Boundary terms in a cluster bound for the spinless model with two repulsions on the square lattice with diagonal bonds at n = 1/2

Spinless fermions move on an infinite two-dimensional lattice. The bond vectors, in the lattice basis, are of three types:
  α (sides): (1,0), (0,1), with t = 1, V = 3
  β (diagonals): (1,1), (1,−1), with t = 0.5, V = 1.5
  γ (farther pairs): (2,0), (0,2), with t = 0, V = 0.75
Each site has twelve bonds.

  H = Σ_bonds [−t T_ij + V q_i q_j],

with T_ij = c†_i c_j + h.c. and q_i = n_i − ½. There are n = 1/2 fermions per site, and e is the ground-state energy per site.

Take the cluster 01 02 03 10 11 12 13 21 22, with sites numbered 1 to 9 in that order. Sites are named by position, so 10 is the site at (1,0). Which equalities between the means of equivalent operators raise its lower bound on e most, once the weights of H's own terms are optimized?

Bounds are rounded outwards (lower ones down, upper ones up). Gaps and percentages come from the printed numbers.

Averaging a ground state over the lattice's symmetries keeps its energy and gives equivalent terms equal means. So if a cluster operator h has the same total coefficient, for each type of term, as one cell of H − μ Σ q_i, then e = ⟨h⟩, which is at least the lowest level λ of h over all sectors of particle number. Each bound has its own best μ, and a cluster's means refer to a mixture of the lowest states of h with the right density. The cluster has the bonds α 12 15 23 26 37 45 56 58 67 69 89, β 14 16 25 27 36 48 59 68 79, γ 13 18 29 46 57. Equal weights give
  h = −(2/11)(T_12 + T_15 + T_23 + T_26 + T_37 + T_45 + T_56 + T_58 + T_67 + T_69 + T_89) − (1/9)(T_14 + T_16 + T_25 + T_27 + T_36 + T_48 + T_59 + T_68 + T_79) + (6/11)(q_1 q_2 + q_1 q_5 + q_2 q_3 + q_2 q_6 + q_3 q_7 + q_4 q_5 + q_5 q_6 + q_5 q_8 + q_6 q_7 + q_6 q_9 + q_8 q_9) + (1/3)(q_1 q_4 + q_1 q_6 + q_2 q_5 + q_2 q_7 + q_3 q_6 + q_4 q_8 + q_5 q_9 + q_6 q_8 + q_7 q_9) + 0.3(q_1 q_3 + q_1 q_8 + q_2 q_9 + q_4 q_6 + q_5 q_7) − μ[(1/9)(q_1 + q_2 + q_3 + q_4 + q_5 + q_6 + q_7 + q_8 + q_9)],
and e ≥ −1.6332 at μ ≈ 0.84. The largest sector has 126 states. Some of the means that should agree are (uncertified)
  T_12 0.442, T_15 0.450, T_23 0.468, T_26 0.349, T_37 0.640, T_45 0.600, T_56 0.149, T_58 0.375, T_67 0.282, T_69 0.564, T_89 0.590;
  q_1 q_2 −0.070, q_1 q_5 −0.072, q_2 q_3 −0.093, q_2 q_6 −0.050, q_3 q_7 −0.157, q_4 q_5 −0.138, q_5 q_6 0.020, q_5 q_8 −0.046, q_6 q_7 −0.062, q_6 q_9 −0.100, q_8 q_9 −0.132;
  T_14 0.094, T_16 0.359, T_25 0.170, T_27 0.007, T_36 0.034, T_48 0.290, T_59 0.152, T_68 0.127, T_79 0.156;
  q_1 q_4 0.005, q_1 q_6 −0.054, q_2 q_5 −0.033, q_2 q_7 0.035, q_3 q_6 0.017, q_4 q_8 −0.017, q_5 q_9 −0.002, q_6 q_8 0.021, q_7 q_9 −0.023;
  q_1 q_3 −0.043, q_1 q_8 −0.051, q_2 q_9 −0.035, q_4 q_6 −0.074, q_5 q_7 −0.059;
  q_1 0.056, q_2 0.019, q_3 −0.028, q_4 0.158, q_5 −0.159, q_6 −0.121, q_7 0.098, q_8 −0.018, q_9 −0.004.
The optimized weights, at μ = 1.09, round to
  h = −0.14 T_12 − 0.16 T_15 − 0.14 T_23 − 0.3 T_26 − 0.12 T_37 − 0.12 T_45 − 0.32 T_56 − 0.15 T_58 − 0.25 T_67 − 0.16 T_69 − 0.14 T_89 − 0.06 T_14 − 0.15 T_16 − 0.18 T_25 − 0.13 T_27 − 0.19 T_36 − 0.02 T_48 − 0.11 T_59 − 0.15 T_68 − 0.01 T_79 + 0.28 q_1 q_2 + 0.56 q_1 q_5 + 0.21 q_2 q_3 + q_2 q_6 + 0.05 q_3 q_7 + 0.42 q_4 q_5 + 1.56 q_5 q_6 + 0.49 q_5 q_8 + 0.6 q_6 q_7 + 0.77 q_6 q_9 + 0.06 q_8 q_9 + 0.2 q_1 q_4 + 0.59 q_1 q_6 + 0.4 q_2 q_5 + 0.27 q_2 q_7 + 0.3 q_3 q_6 + 0.15 q_4 q_8 + 0.37 q_5 q_9 + 0.5 q_6 q_8 + 0.22 q_7 q_9 + 0.03 q_1 q_3 + 0.18 q_1 q_8 + 0.32 q_2 q_9 + 0.57 q_4 q_6 + 0.4 q_5 q_7 − 0.09 q_1 − 0.21 q_2 − 0.08 q_3 + 0.02 q_4 − 0.2 q_5 − 0.3 q_6 − 0.08 q_7 − 0.07 q_8 − 0.08 q_9.
With 0, 1, 2, … fermions the lowest levels are about 3.17, −0.32, −1.19, −1.450, −1.453, −1.458, −1.456, −1.37, −0.76, 2.08. The proved minimum gives e ≥ −1.4583. A separate certificate, not shown, has less rounded coefficients, and its own minimum over all particle numbers gives −1.4526.

Upper bounds come from trial states. Uncorrelated sites, filled at random, have energy 0. A Hartree–Fock state in a quadrupled cell (densities that differ by up to 0.69 on equivalent sites) gives e ≤ −1.1407. Separate strips holding 11/15 of the bonds, in matrix-product states of bond dimension 50, give e ≤ −1.0814. A gap is the distance from a lower bound to −1.1407, relative to the energy 1.1407 gained over the uncorrelated sites.

If operators F and G are equivalent in the lattice, a multiple of F − G may be added to h, and the best one forces ⟨F⟩ = ⟨G⟩. For the five types of operator whose means disagree most, among simple ones on up to three orbitals, imposing just the most violated relation gives
  T_46 − T_13, with mean 0.230: e ≥ −1.4448;
  T_35 − T_39, with mean 0.158: e ≥ −1.4502;
  q_9 T_26 − q_6 T_45, with mean 0.077: e ≥ −1.4447;
  q_4 T_79 − q_4 T_27, with mean 0.075: e ≥ −1.4503;
  q_6 T_18 − q_4 T_18, with mean 0.068: e ≥ −1.4497.
Each step below makes such trials and keeps the best, reoptimizing all coefficients. An arrow is a translation, and ~ another symmetry.
step | F | G | their sites | ⟨F⟩, ⟨G⟩ before | both after | lower bound | its rise as a share of the starting gap
1 | q_9 T_26 | q_6 T_45 | 22 02 12 ~ 12 10 11 | 0.107, 0.030 | 0.062 | −1.4447 | 2.5%
2 | T_46 | T_13 | 10 12 → 01 03 | −0.194, −0.404 | −0.243 | −1.4380 | 2.1%
3 | T_24 | T_17 | 02 10 ~ 01 13 | −0.074, −0.232 | −0.153 | −1.4342 | 1.2%
4 | q_8 T_59 | q_6 T_79 | 21 11 22 ~ 12 13 22 | −0.042, −0.106 | −0.075 | −1.4301 | 1.3%
5 | T_13 | T_29 | 01 03 ~ 02 22 | −0.228, −0.316 | −0.240 | −1.4286 | 0.5%
6 | q_7 T_23 | q_1 T_45 | 13 02 03 ~ 01 10 11 | 0.012, −0.046 | −0.020 | −1.4270 | 0.5%
7 | T_35 | T_19 | 03 11 ~ 01 22 | −0.130, −0.240 | −0.161 | −1.4253 | 0.5%
8 | T_29 | T_18 | 02 22 → 01 21 | −0.247, −0.362 | −0.268 | −1.4236 | 0.5%
9 | T_24 | T_28 | 02 10 ~ 02 21 | −0.111, −0.198 | −0.151 | −1.4224 | 0.4%
10 | q_6 T_89 | q_8 T_45 | 12 21 22 ~ 21 10 11 | 0.003, −0.050 | −0.013 | −1.4204 | 0.6%
11 | q_5 T_68 | q_5 T_48 | 11 12 21 ~ 11 10 21 | −0.057, −0.103 | −0.070 | −1.4187 | 0.5%
12 | q_8 T_46 | q_4 T_18 | 21 10 12 ~ 10 01 21 | 0.019, −0.034 | 0.007 | −1.4178 | 0.3%

At step 4 the largest mismatch, 0.123 between T_46 and T_18, would have gained 0.0016, against 0.0041 for the one kept.

Optimizing the weights of H's terms imposes 48 relations and gives −1.4526. Whole families add to that:
family | more relations | lower bound | share of that gap closed
+ T_ij | 11 | −1.4320 | 6.6%
+ q_i q_j | 7 | −1.4507 | 0.6%
+ the families on up to two orbitals together | 18 | −1.4299 | 7.3%
The single families' largest mismatches at the optimized weights are T_46 −0.176 against T_13 −0.406; q_3 q_5 0.032 against q_3 q_9 −0.001.

Result: −1.4178 ≤ e ≤ −1.1407, a gap of 24%. The lower bound comes from step 12, by a separate certificate that is not shown.